Searching for the best lower bound from a fixed number of operators: 6 electrons in 5 orbitals of MnCH₃

MnCH₃. Bond lengths in Å: C–H4, C–H5 1.10. We keep 6 electrons in 5 localized RHF/def2-SVP orbitals, and freeze the other 28. Filled in the mean field: 1 = σ(C–H4), 2 = σ(C–H5), 3 = sd(Mn). Empty: 4 = σ*(C–H4), 5 = σ*(C–H5).

Let a_p and b_p remove an up and a down electron from orbital p, and E_pq = a_p†a_q + b_p†b_q. Then H = Σ h_pq E_pq + ½ Σ (pq|rs) (E_pq E_rs − δ_qr E_ps) is defined by these rounded integrals, with h_pq = h_qp and (pq|rs) = (qp|rs) = (rs|pq). Any others are set to zero. That can drop small repulsion integrals, apart from their mean field, which we add to h. With that and the rounding, this H is only a model of the active space. Energies are in millihartree.
h11 = −2477, h22 = −2476, h33 = −1643, h44 = −1647, h55 = −1648, h12 = −139, h13 = −16, h14 = −202, h15 = −48, h23 = −16, h24 = −48, h25 = −202, h34 = 6, h35 = 6, h45 = −16
(11|11) = 677, (11|22) = 395, (11|33) = 207, (11|44) = 624, (11|55) = 410, (22|22) = 677, (22|33) = 207, (22|44) = 410, (22|55) = 624, (33|33) = 526, (33|44) = 207, (33|55) = 207, (44|44) = 628, (44|55) = 426, (55|55) = 628
(12|12) = 16, (14|14) = 150, (15|15) = 19, (24|24) = 19, (25|25) = 150, (45|45) = 22
(11|12) = 20, (11|13) = 7, (11|14) = −5, (11|15) = 8, (11|24) = 28, (11|25) = 90, (11|34) = −6, (11|35) = −3, (11|45) = 8, (22|12) = 20, (22|14) = 90, (22|15) = 28, (22|23) = 7, (22|24) = 8, (22|25) = −5, (22|34) = −3, (22|35) = −6, (22|45) = 8, (33|12) = −4, (33|14) = 21, (33|15) = −5, (33|24) = −5, (33|25) = 21, (33|34) = 10, (33|35) = 10, (33|45) = −7, (44|12) = 14, (44|13) = 6, (44|14) = −5, (44|15) = 5, (44|24) = 21, (44|25) = 99, (44|34) = −6, (44|35) = −3, (44|45) = 2, (55|12) = 14, (55|14) = 99, (55|15) = 21, (55|23) = 6, (55|24) = 5, (55|25) = −5, (55|34) = −3, (55|35) = −6, (55|45) = 2
(12|14) = 7, (12|15) = 15, (12|24) = 15, (12|25) = 7, (12|45) = 14, (13|14) = −3, (14|15) = 4, (14|24) = −4, (14|25) = 39, (14|45) = −5, (15|24) = 14, (15|25) = −4, (15|45) = 18, (23|25) = −3, (24|25) = 4, (24|45) = 18, (25|45) = −5

E₀ is the lowest energy of this finite-basis H for 6 electrons with total spin 0. ⟨H⟩ is linear in the moments γ_pq = ⟨E_pq⟩ and Γ(pq|rs) = ⟨E_pq E_rs⟩ − δ_qr γ_ps, the spin-free one- and two-electron reduced density matrices (RDMs). As H is real, we can take the state to be real, with γ_pq = γ_qp and Γ(pq|rs) = Γ(rs|pq) = Γ(qp|sr). Minimizing ⟨H⟩ over all values of the moments that meet a chosen set of necessary conditions is a semidefinite program, and gives a lower bound (the variational 2-RDM method, or bootstrap).

Our operators are the excitations E_pq, the triplet excitations M_pq = √6 b_p†a_q, the singlet pairs S_pq = b_q a_p + b_p a_q, the triplet pairs T_pq = √6 a_q a_p, the hole pairs S† and T†, and c_p = √2 a_p and c†. The square roots only clear fractions. Averaging a state over all directions of its spin leaves γ and Γ unchanged, so we always do so, for trial states too. Then γ and Γ determine the averages of our operators' products. Normal ordering gives
⟨E_pq†E_rs⟩ = δ_pr γ_qs + Γ(qp|rs)
⟨M_pq†M_rs⟩ = 3δ_pr γ_qs − Γ(qp|rs) − 2Γ(qs|rp)
⟨S_pq†S_rs⟩ = Γ(pr|qs) + Γ(ps|qr)
For holes, add 2δ_pq w_rs + 2δ_rs w_pq − δ_ps w_rq − δ_rq w_ps to each Γ(pq|rs), where w = δ − γ.

The N-representability conditions that we impose are:
- Sum rules, two for the number of electrons and one for the total spin: Σ γ_pp = 6, Σ_r Γ(pq|rr) = 5γ_pq and Σ_r Γ(pr|rq) = −γ_pq.
- Box bounds: 0 ≤ γ_pp ≤ 2, 0 ≤ Γ(pp|qq) ≤ 4, and any other γ is within ±1 and Γ within ±2.
- ⟨A†A⟩ ≥ 0 for each single operator A above.
- The square O†O has ⟨O†O⟩ ≥ 0 for every real combination O of the operators in a chosen basis, so that their moment matrix ⟨A†B⟩ is positive semidefinite. It has a block for each type of operator, and the constant 1 counts as type E. Complete blocks give the P (S, T), Q (S†, T†) and G (E, M) conditions.

This H is small enough to diagonalize, so we do that first. To make a trial state, we take the main kets of the exact lowest state, and optimize and round their amplitudes. This trial state, which we don't normalize, gives an upper bound. In its kets, pq creates the singlet pair a_p†b_q† + a_q†b_p†, and pp creates a_p†b_p†.
ψ = 100|11 22 33⟩ − 9|11 33 55⟩ − 9|22 33 44⟩ − |12 33 44⟩ + |12 33 45⟩ − |12 33 55⟩ − |14 25 33⟩ + |33 44 55⟩
Its energy is U ≈ −8137.078, and its correlation energy, counted from its first ket, is 29. The orbitals hold 1.98, 1.98, 2.00, 0.02 and 0.02 electrons. By the gap we mean U minus the lower bound, and by a gain or loss a rise or fall of the lower bound. We also solve with complete blocks beforehand, and use that bound and E₀ to judge our progress and decide when to stop.

We start with the operators that come nearest to annihilating ψ, those whose ⟨A†A⟩ in ψ is under 0.7 times its average over all states with this number and spin:
Block E: all but the constant, E11, E22, E33, E41, E42, E43, E51, E52 and E53
Block M: all but M41, M42, M43, M51, M52 and M53
Block S: all but S11, S12, S13, S22, S23 and S33
Block S†: all but S44†, S45† and S55†
Block T: all but T12, T13 and T23
Block T†: all but T45†
Block c: c4, c5
Block c†: c1†, c2†, c3†
The bound is then −9068.

We may add 11 operators, and want the smallest gap. We first choose them greedily. At each step we look for single operators or small groups that would rule out the current minimizer, and shortlist them, mainly by cheap estimates that use ψ. We try each candidate by solving again, and keep the one that raises the bound most per operator. Those that we show or work through are picked afterwards: the winner, and a sample that favours large gains and violations. Choices are made before rounding, and ties or very near ties are broken arbitrarily. Gains, losses and computed bounds follow from the rounded gaps, so a very small gain or loss shows as zero. Moments, matrix entries, weights and other diagnostics are each rounded from unrounded values, so they can disagree in the last digits, or show as zero when small. Numbers are computed in floating point unless they are called proved. Proved bounds are rounded outwards, and the windows between them come from the printed numbers, as do percentages. By the minimizer we mean the optimal moments, taken near their analytic centre if they aren't unique.

In tables, O combines the new operators, and perhaps some already in the basis, so that its square has a negative average at the minimizer.

Steps 1 to 4, showing only what we keep:
step | gap | add | O | ⟨O†O⟩ | in ψ | gain
1 | 931 | E41 | E14 + E15 + E41 | −6.0 | 1.6 | 465
2 | 466 | M52 | M15 − M24 + M52 | −18 | 5.8 | 354
3 | 112.0 | S44† | S22† + 0.6 S44† | −3.4 | 1.5 | 52.2
4 | 59.8 | M51 | M15 − 0.6 M51 | −5.1 | 2.1 | 44.6

The dual solution is a certificate: it writes ⟨H⟩ as the bound plus nonnegative terms, such as weighted squares. A term's slack is its value in ψ, so the slacks add up to the gap and show where the bound, or ψ, falls short. In a tight certificate, an operator's square can therefore have a large weight only if the operator nearly annihilates ψ. A certificate's split into squares isn't unique, so squares that we quote in different places can come from different splits.

Step 5. The gap is 15.18. We try 19 candidates, and show 7.
Terms with most slack, taking at most one from each block: the square of E14 + 0.57 E25 − 0.31 E44 + 0.21 E55 + … with weight 178 has 4.5; the square of M24 − 0.51 M54 + 0.36 M15 − 0.28 M21 + … with weight 99 has 3.1; the square of S11† + 0.21 S22† + 0.12 S44† − 0.08 S14† + … with weight 180 has 1.0.
(a) The minimizer has Γ(14|25) = −0.20 (−0.06 in ψ; coefficient 78 in ⟨H⟩, counting every term with this moment). For A = E14, B = E25, C = E41 and D = E52,
⟨A†A⟩ = γ44 + Γ(14|41) = 0.027
⟨A†B⟩ = Γ(14|52) = 0.016, ⟨B†B⟩ = γ55 + Γ(25|52) = 0.029
⟨A†C⟩ = Γ(14|14) = −0.22, ⟨B†C⟩ = Γ(14|25) = −0.20, ⟨C†C⟩ = γ11 + Γ(14|41) = 1.97
⟨A†D⟩ = Γ(14|25) = −0.20, ⟨B†D⟩ = Γ(25|25) = −0.23, ⟨C†D⟩ = Γ(14|52) = 0.02, ⟨D†D⟩ = γ22 + Γ(25|52) = 1.97
So O = A + B + 0.2C + 0.2D has ⟨O†O⟩ = −0.093, against 0.026 in ψ.
Adding E52 gains 4.35.
(b) The minimizer has Γ(24|24) = −0.12 (0.00 in ψ; coefficient 19 in ⟨H⟩) and Γ(14|25) = −0.20 (−0.06 in ψ; coefficient 78 in ⟨H⟩). For A = M24, B = M51 and C = M42,
⟨A†A⟩ = 3γ44 − 2Γ(22|44) − Γ(24|42) = 0.033
⟨A†B⟩ = −2Γ(14|25) − Γ(15|24) = 0.42, ⟨B†B⟩ = 3γ11 − 2Γ(11|55) − Γ(15|51) = 5.86
⟨A†C⟩ = −3Γ(24|24) = 0.37, ⟨B†C⟩ = −2Γ(12|45) − Γ(15|42) = 0.00, ⟨C†C⟩ = 3γ22 − 2Γ(22|44) − Γ(24|42) = 5.86
So O = A − 0.07B − 0.06C has ⟨O†O⟩ = −0.020, against 0.037 in ψ.
Adding M42 gains 1.38.
Gains from other candidates: M41 → 0.76; S11 and S22 → 3.57; S22 → 2.11; S45† → 0.42; S55† → 1.20.
We keep E52, which moves an electron from σ(C–H5) to σ*(C–H5). To see why E25 and E52 go together, note that E25|11 33 55⟩ = E52|11 22 33⟩. These kets have amplitudes −9 and 100 in ψ, so they cancel in E25 + 0.09 E52. Its square averages to 0.0020 in ψ, against 0.018 for E25 alone. The new certificate has E52 in the square of E14 + 0.81 E25 − 0.2 E44 + 0.12 E52 + …, with weight 104, and its cross terms with E52 supply 24 of the coefficient 78 of Γ(14|25) in ⟨H⟩.

Step 6. The gap is 10.83. We try 19 candidates.
The off-diagonal moments that lower the minimizer's energy most, relative to ψ, are γ14 = 0.018 (0.000 in ψ; coefficient −404 in ⟨H⟩), Γ(14|14) = −0.22 (−0.18 in ψ; coefficient 150 in ⟨H⟩), Γ(25|25) = −0.22 (−0.18 in ψ; coefficient 150 in ⟨H⟩) and Γ(15|24) = −0.16 (0.00 in ψ; coefficient 28 in ⟨H⟩).
As a check, we then solve for each operator not yet in block E, with these gains: the constant → 0.06; E11 → 0.10; E22 → 0.04; E33 → 0.06; E42 → 0.98; E43 → 0.00; E51 → 0.59; E53 → 0.00.
And for each not yet in block M: M41 → 2.20; M42 → 1.28; M43 → 0.00; M53 → 0.00.
And for each not yet in block S: S11 → 3.97; S12 → 0.00; S13 → 0.00; S22 → 3.04; S23 → 0.00; S33 → 0.00.
And for each not yet in block S†: S45† → 0.63; S55† → 1.10.
The same check in blocks T and T† gives only gains that round to zero.
The best of these is also the best of our candidates. We keep S11, which takes a singlet pair from σ(C–H4). Note that S44|22 33 44⟩ = S11|11 22 33⟩. These kets have amplitudes −9 and 100 in ψ, so they cancel in S44 + 0.09 S11. Its square averages to 0.00080 in ψ, against 0.033 for S44 alone. The new certificate has S11 in the square of S44 − 0.58 S14 + 0.19 S55 + 0.1 S11 + …, with weight 126, and its cross terms with S11 supply 51 of the coefficient 150 of Γ(14|14) in ⟨H⟩.

Step 7. The gap is 6.86. We try 16 candidates, and show 7.
Terms with most slack: the square of M25 + 0.33 M14 + 0.32 M24 − 0.22 M44 + … with weight 126 has 1.6; the square of E21 − 0.82 E12 + 0.75 E54 − 0.6 E45 + … with weight 75 has 1.6; the square of S11† − 0.24 S14† + 0.23 S22† + 0.11 S44† + … with weight 187 has 0.7.
Off the diagonal, the energy is lowered most by Γ(15|24) = −0.16 (0.00 in ψ; coefficient 28 in ⟨H⟩), Γ(24|24) = −0.12 (0.00 in ψ; coefficient 19 in ⟨H⟩), γ14 = 0.006 (0.000 in ψ; coefficient −404 in ⟨H⟩) and γ25 = 0.005 (0.000 in ψ; coefficient −404 in ⟨H⟩).
The minimizer has Γ(15|24) = −0.16 (0.00 in ψ; coefficient 28 in ⟨H⟩), Γ(24|24) = −0.12 (0.00 in ψ; coefficient 19 in ⟨H⟩), γ22 = 1.98, γ44 = 0.025, γ55 = 0.022, Γ(15|42) = 0.000, Γ(15|51) = −0.016 and Γ(24|42) = −0.020. For O = E15 + 0.8 E24 + 0.1 E42,
⟨O†O⟩ = [γ55 + Γ(15|51)] + 0.64[γ44 + Γ(24|42)] + 0.01[γ22 + Γ(24|42)] + 1.6Γ(15|42) + 0.2Γ(15|24) + 0.16Γ(24|24) = 0.006 + 0.003 + 0.020 + 0.000 − 0.032 − 0.019 = −0.022, against 0.020 in ψ.
Adding E42 gains 1.15.
Other candidates:
add | O | ⟨O†O⟩ | in ψ | gain
E51 | E24 + 0.1 E51 | −0.0080 | 0.020 | 0.56
M41 | M25 + 0.9 M14 − 0.2 M52 − 0.15 M41 | −0.11 | 0.083 | 2.05
M42 | M24 − 0.06 M42 − 0.05 M51 | −0.020 | 0.028 | 1.11
S22 | S44 + 0.9 S55 + 0.1 S11 + 0.1 S22 | −0.066 | 0.0047 | 1.46
S45† | S12† + 0.1 S45† | −0.011 | 0.011 | 0.59
S55† | S22† + 0.1 S55† + 0.06 S44† | −0.020 | 0.015 | 1.07
We keep M41, which moves an electron from σ(C–H4) to σ*(C–H4) and flips its spin. Note that M14|22 33 44⟩ = −M41|11 22 33⟩. These kets have amplitudes −9 and 100 in ψ, so they cancel in M14 − 0.09 M41. Its square averages to 0.0012 in ψ, against 0.050 for M14 alone.

Step 8. The gap is 4.81. We try 13 candidates, and show 6.
Slack in each block or other part of the certificate, leaving out any that rounds to zero: E 1.57, M 1.49, S 0.41, S† 1.06, T† 0.28.
(a) The minimizer has Γ(24|24) = −0.171 (0.00 in ψ; coefficient 19 in ⟨H⟩), Γ(11|11) = 1.98, Γ(12|12) = 0.01, Γ(14|14) = −0.18, Γ(15|15) = −0.05, Γ(22|22) = 1.97, Γ(25|25) = −0.20, Γ(44|44) = 0.017, Γ(45|45) = 0.001 and Γ(55|55) = 0.021. For O = S44 + 0.7 S55 + 0.2 S22 + 0.1 S11,
⟨O†O⟩ = 2Γ(44|44) + 0.98Γ(55|55) + 0.08Γ(22|22) + 0.02Γ(11|11) + 2.8Γ(45|45) + 0.8Γ(24|24) + 0.4Γ(14|14) + 0.56Γ(25|25) + 0.28Γ(15|15) + 0.08Γ(12|12) = 0.252 (diagonal) − 0.331 (cross terms) = −0.079, against 0.077 in ψ.
Adding S22 gains 2.19.
(b) The minimizer has γ22 = 1.98, γ44 = 0.018, Γ(22|44) = 0.032 and Γ(24|42) = −0.017. For O = M24 − 0.1 M42,
⟨O†O⟩ = [3γ44 − 2Γ(22|44) − Γ(24|42)] + 0.01[3γ22 − 2Γ(22|44) − Γ(24|42)] + 0.6Γ(24|24) = 0.007 + 0.059 − 0.103 = −0.037, against 0.063 in ψ.
Adding M42 gains 1.37.
(c) For O = E24 + 0.1 E42,
⟨O†O⟩ = [γ44 + Γ(24|42)] + 0.01[γ22 + Γ(24|42)] + 0.2Γ(24|24) = 0.0010 + 0.0196 − 0.0342 = −0.0136, against 0.020 in ψ.
Adding E42 gains 0.71.
Gains from other candidates: E51 → 0.14; S12 → 0.23; S55† → 1.90.
We keep S22, which takes a singlet pair from σ(C–H5). Note that S55|11 33 55⟩ = S22|11 22 33⟩. These kets have amplitudes −9 and 100 in ψ, so they cancel in S55 + 0.09 S22. Its square averages to 0.00080 in ψ, against 0.033 for S55 alone. The new certificate has S22 in the square of S55 + 0.48 S44 + 0.4 S45 + 0.1 S22 + …, with weight 69, and its cross terms with S22 supply 14 of the coefficient 19 of Γ(24|24) in ⟨H⟩.

Step 9. The gap is 2.623. We try 17 candidates, and show 8.
Terms with most slack: the square of E54 − 0.99 E45 − 0.78 E12 + 0.77 E21 + … with weight 36 has 0.9; the square of S14† + 0.53 S25† − 0.37 S11† + 0.1 S15† + … with weight 123 has 0.31; the square of S44 + 0.88 S55 − 0.53 S14 + 0.45 S45 + … with weight 58 has 0.31.
(a) The minimizer has Γ(33|44) = 0.0386 (0.0354 in ψ). For A = E11, B = E33 and C = E44,
⟨A†A⟩ = γ11 + Γ(11|11) = 3.9588
⟨A†B⟩ = Γ(11|33) = 3.9611, ⟨B†B⟩ = γ33 + Γ(33|33) = 4
⟨A†C⟩ = Γ(11|44) = 0.0007, ⟨B†C⟩ = Γ(33|44) = 0.0386, ⟨C†C⟩ = γ44 + Γ(44|44) = 0.0366
So O = A − B + C has ⟨O†O⟩ = −0.0026, against 0.00039 in ψ.
Adding E11 and E33 gains 0.431, and separately they gain 0.007 and 0.008.
(b) The minimizer has Γ(15|15) = −0.04 (0.00 in ψ; coefficient 19 in ⟨H⟩) and Γ(24|24) = −0.024 (0.000 in ψ; coefficient 19 in ⟨H⟩). For A = S22†, B = S11†, C = S44† and D = S55†,
⟨A†A⟩ = 4 − 4γ22 + 2Γ(22|22) = 0.031
⟨A†B⟩ = 2Γ(12|12) = 0.001, ⟨B†B⟩ = 4 − 4γ11 + 2Γ(11|11) = 0.034
⟨A†C⟩ = 2Γ(24|24) = −0.049, ⟨B†C⟩ = 2Γ(14|14) = −0.37, ⟨C†C⟩ = 4 − 4γ44 + 2Γ(44|44) = 3.96
⟨A†D⟩ = 2Γ(25|25) = −0.371, ⟨B†D⟩ = 2Γ(15|15) = −0.09, ⟨C†D⟩ = 2Γ(45|45) = 0.01, ⟨D†D⟩ = 4 − 4γ55 + 2Γ(55|55) = 3.96
So O = A + 0.9B + 0.1C + 0.1D has ⟨O†O⟩ = −0.027, against 0.0018 in ψ.
Adding S55† gains 0.460.
Gains from other candidates: E11 and E22 → 0.597; E22 and E33 → 0.454; E42 → 0.048; E51 → 0.051; M42 → 0.108; S12 → 0.078.
We keep S55†, which puts a singlet pair into σ*(C–H5). Note that S22†|11 33 55⟩ = S55†|11 22 33⟩. These kets have amplitudes −9 and 100 in ψ, so they cancel in S22† + 0.09 S55†. Its square averages to 0.00002 in ψ, against 0.032 for S22† alone. The new certificate has S55† in the square of S22† + 0.48 S11† − 0.45 S25† + 0.1 S55† + …, with weight 56, and its cross terms with S55† supply 10 of the coefficient 19 of Γ(15|15) in ⟨H⟩.

With 9 operators added, the bound is −8139.241 and the gap is 2.163. We stop here, because the gap is already small enough. From now on we allow only 9 operators, instead of 11.

Later choices can make earlier ones redundant, so we next try swaps. We take out each of the added operators in turn, try up to 20 likely others in its place, and list the best of them. For up to seven rounds we make the best swap, unless it gains very little. After the first round, a table may show only the best swap and a random sample of the others.

Swap 1. The gap is 2.163.
Slack by part: E 1.03, M 0.25, S 0.21, S† 0.34, T† 0.33.
take out | gap without it | put in | gap then
E41 | 10.68 | S45† | 10.62
E52 | 10.72 | S12 | 10.64
M41 | 5.09 | S12 | 3.09
M51 | 2.259 | S12 | 1.941
M52 | 5.11 | S12 | 3.10
S11 | 2.718 | S12 | 2.538
S22 | 2.909 | M42 | 2.571
S44† | 3.05 | M42 | 2.514
S55† | 2.623 | M42 | 2.515
Without M51, the minimizer has Γ(15|24) = −0.04 (0.00 in ψ; coefficient 28 in ⟨H⟩) and Γ(15|25) = 0.027 (0.019 in ψ; coefficient −8 in ⟨H⟩). For A = S45, B = S55, C = S12 and D = S22,
⟨A†A⟩ = Γ(44|55) + Γ(45|54) = 0.0033
⟨A†B⟩ = 2Γ(45|55) = −0.0007, ⟨B†B⟩ = 2Γ(55|55) = 0.0356
⟨A†C⟩ = Γ(14|25) + Γ(15|24) = −0.098, ⟨B†C⟩ = 2Γ(15|25) = 0.054, ⟨C†C⟩ = Γ(11|22) + Γ(12|21) = 1.97
⟨A†D⟩ = 2Γ(24|25) = −0.002, ⟨B†D⟩ = 2Γ(25|25) = −0.371, ⟨C†D⟩ = 2Γ(12|22) = 0.00, ⟨D†D⟩ = 2Γ(22|22) = 3.96
So O = A − 0.8B + 0.07C − 0.07D has ⟨O†O⟩ = −0.0048, against 0.0013 in ψ.
We swap M51 for S12.

Swap 2. The gap is 1.941.
Terms with most slack: the square of E54 − E45 − 0.98 E12 + 0.97 E21 + … with weight 24 has 0.70; the square of S25 + S14 − 0.45 S45 − 0.36 S55 + … with weight 55 has 0.25; the square of T14† + T25† + 0.18 T15† + 0.18 T24† + … with weight 112 has 0.19.
Off the diagonal, the energy is lowered most by γ14 = 0.0024 (0.0000 in ψ; coefficient −404 in ⟨H⟩), γ25 = 0.0024 (0.0000 in ψ; coefficient −404 in ⟨H⟩), Γ(14|25) = −0.069 (−0.060 in ψ; coefficient 78 in ⟨H⟩) and Γ(15|24) = −0.019 (0.000 in ψ; coefficient 28 in ⟨H⟩).
take out | gap without it | put in | gap then
E41 | 10.63 | E51 | 10.59
E52 | 10.65 | E42 | 10.62
M41 | 3.10 | S45† | 3.05
M52 | 3.10 | S45† | 3.05
S11 | 2.751 | S45† | 2.525
S12 | 2.259 | S45† | 2.072
S22 | 2.753 | S45† | 2.526
S44† | 2.790 | M42 | 2.545
S55† | 2.790 | M51 | 2.545
These swaps would gain very little, if anything, so we stop.

A greedy search favours the blocks that it has already opened. So for each block that lacks more than 5 operators at the start, we also try filling it first, and using the others only once it stops gaining. In both stages we undo any last steps that gain little per operator. These are the operators picked, with the gap after each:
Block E first: E41 → 466; E52 → 155.0; E51 → 67.9; E42 → 30.2; E11 and E22 → 27.56; S55† → 15.88; M41 → 4.82; S44† → 3.67.
Block M first: M41 → 524; M52 → 212.9; M42 → 68.7; M51 → 25.31; E52 → 15.62; E41 → 11.28; S44† → 7.16; S11 → 3.44; S22 → 2.515.
Block S first: S11 → 590; S22 → 254.0; S12 → 112.8; S33 → 109.1; E52 → 15.86; E41 → 7.78; S55† → 4.78; S44† → 3.71; M52 → 3.10.
We also try a beam search, with a tighter shortlist. It extends each basis by only its most promising candidates, and keeps the best four such bases of each size, counting those with equal gaps as one. It picks these, with the gap after each: E41 → 466; S55† → 136.1; M42 → 27.87; M41 → 15.86; E52 → 10.83; S22 → 6.87; M52 → 4.80; S11 → 2.622; S44† → 2.163.

We can also work downwards, by completing blocks and then repeatedly dropping the new operators that the certificate needs least, until few enough are left:
blocks completed | new operators | gap with them all | left after pruning | gap
all | 34 | 1.271 | E11, E22, E41, E52, M41, M52, S22, S44†, S55† | 1.921
We also try completing block E, but even that doesn't beat the greedy choice, so we don't prune it.

The best choice that we kept is E11, E22, E41, E52, M41, M52, S22, S44† and S55†, with a gap of 1.921 against the greedy 2.163. It has 7 operators in common with the greedy choice.

Completing every block, which gives all of P, Q and G, would leave a gap of 1.271. Adding the T1 and T2 conditions as well, ⟨O†O + OO†⟩ ≥ 0 for every cubic O, would leave 0.401.

The sum-of-squares certificate for the conditions that we chose, rounded to rational numbers and verified in exact arithmetic, proves E₀ ≥ −8138.999. These are some of its main squares:
weight | operator | slack
409 | E14 + 0.15 E25 + 0.1 E55 + 0.1 E41 + … | 0.13
389 | E25 + 0.11 E44 + 0.09 E11 − 0.09 E22 + … | 0.12
87 | S11† + 0.35 S22† − 0.19 S12† + 0.12 S14† + … | 0.20
70 | E11 − E22 + 0.97 E44 − 0.95 E55 + … | 0.70
64 | M25 − 0.5 M44 − 0.44 M11 + 0.41 M14 + … | 0.13
45 | M14 − 0.49 M55 − 0.36 M22 + 0.28 M11 + … | 0.10
Since E14 takes an electron from the nearly empty σ*(C–H4), it nearly annihilates ψ, and its square averages to only 0.018 there.

With the trial state, we have proved −8138.999 ≤ E₀ ≤ −8137.077, a window of 1.922, or 6.6% of ψ's correlation energy. Our earlier diagonalization gave E₀ ≈ −8137.479, so the lower bound is off by 1.520 and the upper by 0.402.